Binary alloy on the triangular lattice, with V₁, V₂, V₃ and V₄

The infinite triangular lattice consists of the integer points (x, y), with metric R² = x² + xy + y². Each site has an occupation n = 0 or 1, and H = Σ V nᵢnⱼ, counting each pair once, with couplings labelled by symmetry class. A solute atom has n = 1, and a host atom n = 0.

class | R² | example | pairs per site
1 | 1 | (0,0) to (1,0) | 3
2 | 3 | (0,0) to (1,1) | 3
3 | 4 | (0,0) to (2,0) | 3
4 | 7 | (0,0) to (2,1) | 6

Bound the least energy per site E₀ at each concentration θ from 0 to 1/3, for (V₁, V₂, V₃, V₄) = (10, 6, 1, 5).

With spatial averages θ = ⟨n⟩ and P = ⟨nᵢnⱼ⟩, the energy per site is E = 3V₁P₁ + 3V₂P₂ + 3V₃P₃ + 6V₄P₄. An inequality that holds in every state of a small cluster can be averaged over all the cluster's symmetry images. That makes it a linear constraint on these moments in any configuration, periodic or not. Below, a, b, c, … are the values on a cluster's sites, in order, and brackets give the classes of their pairs. Coexisting domains of two structures attain the chord between their points (θ, E). Kanamori's method proves a chord to be E₀ by writing E minus the chord as a sum of nonnegative terms.

For (10, 6, 1, 5), E = 30P₁ + 18P₂ + 3P₃ + 30P₄. A search of periodic cells suggests these structures, with moments (θ, P₁, P₂, P₃, P₄):
I: the pure host; (0, 0, 0, 0, 0); E = 0
II: solute atoms only at (0,0), with periods (3,0), (0,3) (9-site 3×3 cell); (1/9, 0, 0, 0, 0); E = 0
III: solute atoms only at (0,0), (2,0), with periods (2,2), (−2,4) (12-site 2√3×2√3 cell); (1/6, 0, 0, 1/12, 0); E = 1/4
IV: solute atoms only at (0,0), with periods (2,0), (0,2) (4-site 2×2 cell); (1/4, 0, 0, 1/4, 0); E = 3/4
V: solute atoms only at (0,0), (1,1), (3,1), (1,3), with periods (2,2), (−2,4) (12-site 2√3×2√3 cell); (1/3, 1/18, 1/18, 1/4, 1/18); E = 61/12

Chord I–II is exact, as E = 30P₁ + 18P₂ + 3P₃ + 30P₄ ≥ 0.
On the 9-site cluster a (2,−1), b (0,0), c (1,0), d (2,0), e (−1,1), f (0,1), g (1,1), k (0,2), l (1,2) [ac, ad, bc, be, bf, cd, cf, cg, dg, ef, fg, fk, gk, gl, kl in class 1; ab, ag, bg, ce, ck, df, dl, ek, fl in 2; af, bd, bk, cl, dk, eg in 3; ae, ak, al, bl, de, el in 4], the integer N = a+b+c+d+e+f+g+k+l has ⟨N⟩ = 9θ and ⟨N²⟩ = 9θ + 30P₁ + 18P₂ + 12P₃ + 12P₄, so (N−1)(N−2) ≥ 0 gives L₁ = 1 − 9θ + 15P₁ + 9P₂ + 6P₃ + 6P₄ ≥ 0.
Chord II–III is exact, as E − ((9/2)θ − 1/2) = (1/2)L₁ + (45/2)P₁ + (27/2)P₂ + 27P₄ ≥ 0.
On the 8-site cluster a (2,−1), b (−1,0), c (0,0), d (1,0), e (−1,1), f (0,1), g (1,1), k (0,2) [ad, bc, be, cd, ce, cf, df, dg, ef, fg, fk, gk in 1; ac, ag, bf, cg, de, dk, ek in 2; af, bd, ck, eg in 3; ab, ae, ak, bg, bk in 4], N = a+b+c+d+e+f+g+k has ⟨N⟩ = 8θ and ⟨N²⟩ = 8θ + 24P₁ + 14P₂ + 8P₃ + 10P₄, so (N−1)(N−2) ≥ 0 gives L₂ = 1 − 8θ + 12P₁ + 7P₂ + 4P₃ + 5P₄ ≥ 0.
Chord III–IV is exact, as E − (6θ − 3/4) = (3/4)L₂ + 21P₁ + (51/4)P₂ + (105/4)P₄ ≥ 0.
On a (1,0), b (2,0), c (−1,1), d (0,3) [ab in 1; ac in 2; ad, bc, bd, cd in 4], N = a+b+c+d has ⟨N⟩ = 4θ and ⟨N²⟩ = 4θ + 2P₁ + 2P₂ + 8P₄, so (N−1)(N−2) ≥ 0 gives L₃ = 1 − 4θ + P₁ + P₂ + 4P₄ ≥ 0.
On the centred triangle a (1,−1), b (−1,0), c (0,0), d (0,1) [ac, bc, cd in 1; ab, ad, bd in 2], N = a+b+c+d has ⟨N⟩ = 4θ and ⟨N²⟩ = 4θ + 6P₁ + 6P₂, so (N−1)(N−2) ≥ 0 gives L₄ = 1 − 4θ + 3P₁ + 3P₂ ≥ 0.
On the rhombus a (0,0), b (1,0), c (0,1), d (1,1) [ab, ac, bc, bd, cd in 1; ad in 2], N = a+b+c+d has ⟨N⟩ = 4θ and ⟨N²⟩ = 4θ + 10P₁ + 2P₂, so (N−1)(N−2) ≥ 0 gives L₅ = 1 − 4θ + 5P₁ + P₂ ≥ 0.
On the sites of L₂, N = a+b+c+d+e+f+g+k has ⟨N⟩ = 8θ and ⟨N²⟩ = 8θ + 24P₁ + 14P₂ + 8P₃ + 10P₄, so (N−2)(N−3) ≥ 0 gives L₆ = 3 − 16θ + 12P₁ + 7P₂ + 4P₃ + 5P₄ ≥ 0.
Chord IV–V is exact, as E − (52θ − 49/4) = (105/16)L₃ + (11/8)L₄ + (33/16)L₅ + (3/4)L₆ ≥ 0.

The formation energies E − 81θ are −9 (II), −53/4 (III), −39/2 (IV) and −263/12 (V). A linear program at fixed θ also bounds E₀, starting from the range that the one-site moment leaves each term alone (Fréchet's inequalities). The table gives its bound at the θ of II, III, IV and V as larger clusters are admitted, and the worst gap there, relative to the 69/16 by which IV beats a random arrangement with the same θ, which has E = 81/16.

θ | 1/9 | 1/6 | 1/4 | 1/3 | gap
each term alone (Fréchet) | 0 | 0 | 0 | 0 | 118%
plus L on ≤ 4 sites | 0 | 0 | 0 | 13/3 | 17%
plus L on ≤ 8 sites | 0 | 1/4 | 3/4 | 61/12 | 0
plus L on ≤ 9 sites | 0 | 1/4 | 3/4 | 61/12 | 0

The searches whose results were kept took 0.06 s, with candidate clusters and inequalities already listed.